Boundary terms in a cluster bound for the Hubbard model on a chain with triangles, four-rings and five sites per cell at n = 1

Spin-½ electrons move on an infinite one-dimensional lattice with sites A, B, C, D and E in each cell. Each cell's bonds, with the far end's cell offset in brackets, are of four types:
  α: A–B, A–E
  β: B–D, D–E
  γ: C–D, C–D(1)
  δ: C–C(1)
Coordination numbers are 2 for A, B and E, and 4 for C and D.

  H = −Σ_bonds t T_ij + Σ_sites U d_i,

with T_ij = Σ_σ (c†_iσ c_jσ + h.c.), n_i = n_i↑ + n_i↓ and d_i = n_i↑ n_i↓. Here t = 1 and U = 12. There is n = 1 electron per site, and e is the ground-state energy per site.

Take the clusters I = A0 B0 C0 D0 and II = C0 B1 C1 D1, with sites numbered 1 to 4 in that order. Sites are named by position, so B1 is site B of cell 1. Which equalities between the means of equivalent operators raise their lower bound on e most, once the weights of H's own terms are optimized?

Bounds are rounded outwards (lower ones down, upper ones up). Gaps and percentages come from the printed numbers.

Averaging a ground state over the lattice's symmetries keeps its energy and gives equivalent terms equal means. The equivalent sites are B ~ E. So if a cluster operator h has the same total coefficient, for each type of term, as one cell of H − μ Σ n_i, then 5e − 5μ = ⟨h⟩, which is at least the lowest level λ of h over all sectors of particle number and Sᶻ. Each bound has its own best μ, and a cluster's means refer to a mixture of the lowest states of h with the right density. Cluster I has the bonds α 12, β 24, γ 34. Cluster II has the bonds β 24, γ 14 34, δ 13. Equal weights on all their symmetric copies give
  h on I = −2 T_12 − (4/3) T_24 − T_34 + 12 d_1 + 16 d_2 + 6 d_3 + 8 d_4 − μ[n_1 + (4/3) n_2 + 0.5 n_3 + (2/3) n_4],
  h on II = −(2/3) T_24 − 0.5(T_14 + T_34) − T_13 + 8 d_2 + 3(d_1 + d_3) + 4 d_4 − μ[(2/3) n_2 + 0.25(n_1 + n_3) + (1/3) n_4],
and, adding the two λ, e ≥ −0.6394 at μ ≈ 5.21. The largest sector has 36 states. Some of the means that should agree are (uncertified)
  d_2 in I 0.039, d_2 in II 0.022;
  d_3 in I 0.034, d_1 in II 0.099;
  T_24 in I 0.346, T_24 in II 0.803;
  T_34 in I 0.961, T_14 in II 0.247;
  n_3 in I 1.003, n_1 in II 0.986;
  n_4 in I 0.999, n_4 in II 1.029.
The optimized weights, at μ = 6.64, round to
  h on I = −2 T_12 − 1.62 T_24 − 0.02 T_34 + 12 d_1 + 24.2 d_2 + 1.94 d_4 − 6.64 n_1 − 13.37 n_2 − 1.84 n_4.
  h on II = −0.38 T_24 − 1.98(T_14 + T_34)/2 − T_13 − 0.2 d_2 + 12(d_1 + d_3)/2 + 10.06 d_4 + 0.09 n_2 − 6.64(n_1 + n_3)/2 − 4.8 n_4.
With 0, 1, 2, … electrons the lowest levels are about 0.00, −14.12, −21.12, −23.084, −23.087, −23.085, −22.87, −17.25, −5.56 on I; 0.00, −5.99, −10.52, −12.314, −12.319, −12.320, −10.28, −6.60, −0.84 on II. The proved minima give e ≥ [−23.0869 − 12.3205 + 6.64 × 5]/5 ≥ −0.4415. A separate certificate, not shown, has less rounded coefficients, and its own minima over all particle numbers give −0.4412.

Upper bounds come from trial states. Uncorrelated sites, filled at random so as to minimize just the on-site terms, have energy 0. A Hartree–Fock state (local spins up to 0.49, a net spin of 0.10 per site) gives e ≤ −0.1976. Matrix-product states of bond dimension 16, 40 and 100 give e ≤ −0.2457, −0.2674 and −0.2711. A gap is the distance from a lower bound to −0.2711, relative to the energy 0.2711 gained over the uncorrelated sites.

If operators F and G are equivalent in the lattice, a multiple of F − G may be added to h, and the best one forces ⟨F⟩ = ⟨G⟩. Below, operators are averaged over the permutations generated by (1 3) in II. We write S_i for the spin at i, X_ij = Σ_σ (c†_iσ c_jσ + h.c.) n_i,−σ, Y_ij = Σ_σ (c†_iσ c_jσ + h.c.)(n_i,−σ − n_j,−σ)² and S_ij = ½ c†_i σ c_j + h.c. (σ being the Pauli matrices). For the five types of operator whose means disagree most, among simple ones on up to three orbitals, imposing just the most violated relation gives
  S_1·S_4 in II − S_3·S_4 in I, with mean 0.461: e ≥ −0.4372;
  n_2 S_1·S_4 in II − n_2 S_3·S_4 in I, with mean 0.459: e ≥ −0.4374;
  n_3 S_2·S_4 in I − n_1 S_2·S_4 in II, with mean 0.256: e ≥ −0.4314;
  S_2·S_4 in I − S_2·S_4 in II, with mean 0.254: e ≥ −0.4311;
  n_4 S_2·S_3 in I − n_4 S_1·S_2 in II, with mean 0.215: e ≥ −0.4381.
Each step below makes such trials and keeps the best, reoptimizing all coefficients. An arrow is a translation, and ~ another symmetry.
step | F | G | their sites | ⟨F⟩, ⟨G⟩ before | both after | lower bound | its rise as a share of the starting gap
1 | S_2·S_4 in I | S_2·S_4 in II | B0 D0 → B1 D1 | −0.423, −0.677 | −0.473 | −0.4311 | 5.9%
2 | X_23 in I | X_21 in II | B0 C0 ~ B1 C0 | 0.002, −0.115 | −0.026 | −0.4271 | 2.4%
3 | X_14 in II | X_34 in I | C0 D1 ~ C0 D0 | 0.105, 0.042 | 0.105 | −0.4268 | 0.2%
4 | S_4·S_23 in I | S_4·S_12 in II | D0 B0 C0 ~ D1 C0 B1 | −0.025, −0.066 | −0.044 | −0.4254 | 0.8%
5 | X_24 in II | X_24 in I | B1 D1 → B0 D0 | 0.339, 0.314 | 0.312 | −0.4248 | 0.4%
6 | n_4 S_2·S_3 in I | n_4 S_1·S_2 in II | D0 B0 C0 ~ D1 C0 B1 | 0.088, −0.008 | −0.008 | −0.4246 | 0.1%
7 | Y_24 in II | Y_24 in I | B1 D1 → B0 D0 | 0.613, 0.598 | 0.600 | −0.4236 | 0.6%
8 | n_4 T_23 in I | n_4 T_12 in II | D0 B0 C0 ~ D1 C0 B1 | −0.042, −0.077 | −0.068 | −0.4229 | 0.4%
9 | Y_12 in II | Y_23 in I | C0 B1 ~ B0 C0 | −0.010, −0.022 | −0.018 | −0.4227 | 0.1%

At step 2 the largest mismatch, 0.348 between S_1·S_4 in II and S_3·S_4 in I, would have gained 0.0005, against 0.0040 for the one kept.

Optimizing the weights of H's terms imposes 8 relations and gives −0.4412. Whole families, with P_ij = c†_i↑ c†_i↓ c_j↓ c_j↑ + h.c. and R_kij = c†_k↑ c†_k↓ (c_i↓ c_j↑ + c_j↓ c_i↑) + h.c., add to that:
family | more relations | lower bound | share of that gap closed
+ S_i·S_j | 3 | −0.4306 | 6.2%
+ n_k S_i·S_j | 3 | −0.4307 | 6.2%
+ n_i d_j | 6 | −0.4310 | 6.0%
+ P_ij | 3 | −0.4317 | 5.6%
+ X_ij | 6 | −0.4317 | 5.6%
+ n_i n_j | 3 | −0.4338 | 4.4%
+ S_k·S_ij | 3 | −0.4355 | 3.4%
+ d_k S_i·S_j | 3 | −0.4376 | 2.1%
+ n_k T_ij | 3 | −0.4381 | 1.8%
+ R_kij | 3 | −0.4383 | 1.7%
+ T_ij | 1 | −0.4384 | 1.6%
+ Y_ij | 3 | −0.4388 | 1.4%
+ d_k T_ij | 3 | −0.4392 | 1.2%
+ d_i d_j | 3 | −0.4409 | 0.2%
+ the families on up to two orbitals together | 28 | −0.4220 | 11%
+ the families on up to three orbitals together | 47 | −0.4213 | 12%
The first eight families' largest mismatches at the optimized weights are S_1·S_4 in II −0.004 against S_3·S_4 in I −0.465; n_2 S_1·S_4 in II −0.008 against n_2 S_3·S_4 in I −0.467; n_2 d_4 in II 0.021 against n_2 d_4 in I 0.012; P_24 in I 0.038 against P_24 in II 0.026; X_23 in I 0.002 against X_21 in II −0.120; n_2 n_4 in II 0.984 against n_2 n_4 in I 0.973; S_4·S_23 in I −0.020 against S_4·S_12 in II −0.107; d_3 S_2·S_4 in I −0.019 against d_1 S_2·S_4 in II −0.029.
The family n_k n_i n_j, with one relation, gains next to nothing alone and has no row. The last row took 0.5 s from a warm start, and the nine chosen relations reach 93% of its gain over their starting point.

The gap 0.1502 of the best bound splits among the terms of H by the difference of their uncertified means:
term | coefficient per site | mean in the bound | in the best trial state | part of the gap
d_i on A | 2.4 | 0.0198 | 0.0174 | −0.006
d_i on B and E | 4.8 | 0.0302 | 0.0174 | −0.061
d_i on C | 2.4 | 0.0432 | 0.0244 | −0.045
d_i on D | 2.4 | 0.0349 | 0.0266 | −0.020
T_ij on α bonds | −0.4 | 0.6283 | 0.4433 | 0.074
T_ij on β bonds | −0.4 | 0.6160 | 0.4291 | 0.075
T_ij on γ bonds | −0.4 | 0.2092 | 0.2211 | −0.005
T_ij on δ bonds | −0.2 | 1.0993 | 0.4078 | 0.138

Result: −0.4213 ≤ e ≤ −0.2711, a gap of 55%. The lower bound comes from adding the families on up to three orbitals together, by a separate certificate that is not shown. The best mean-field energy found, −0.1976, is too high by 0.0735 to 0.2237.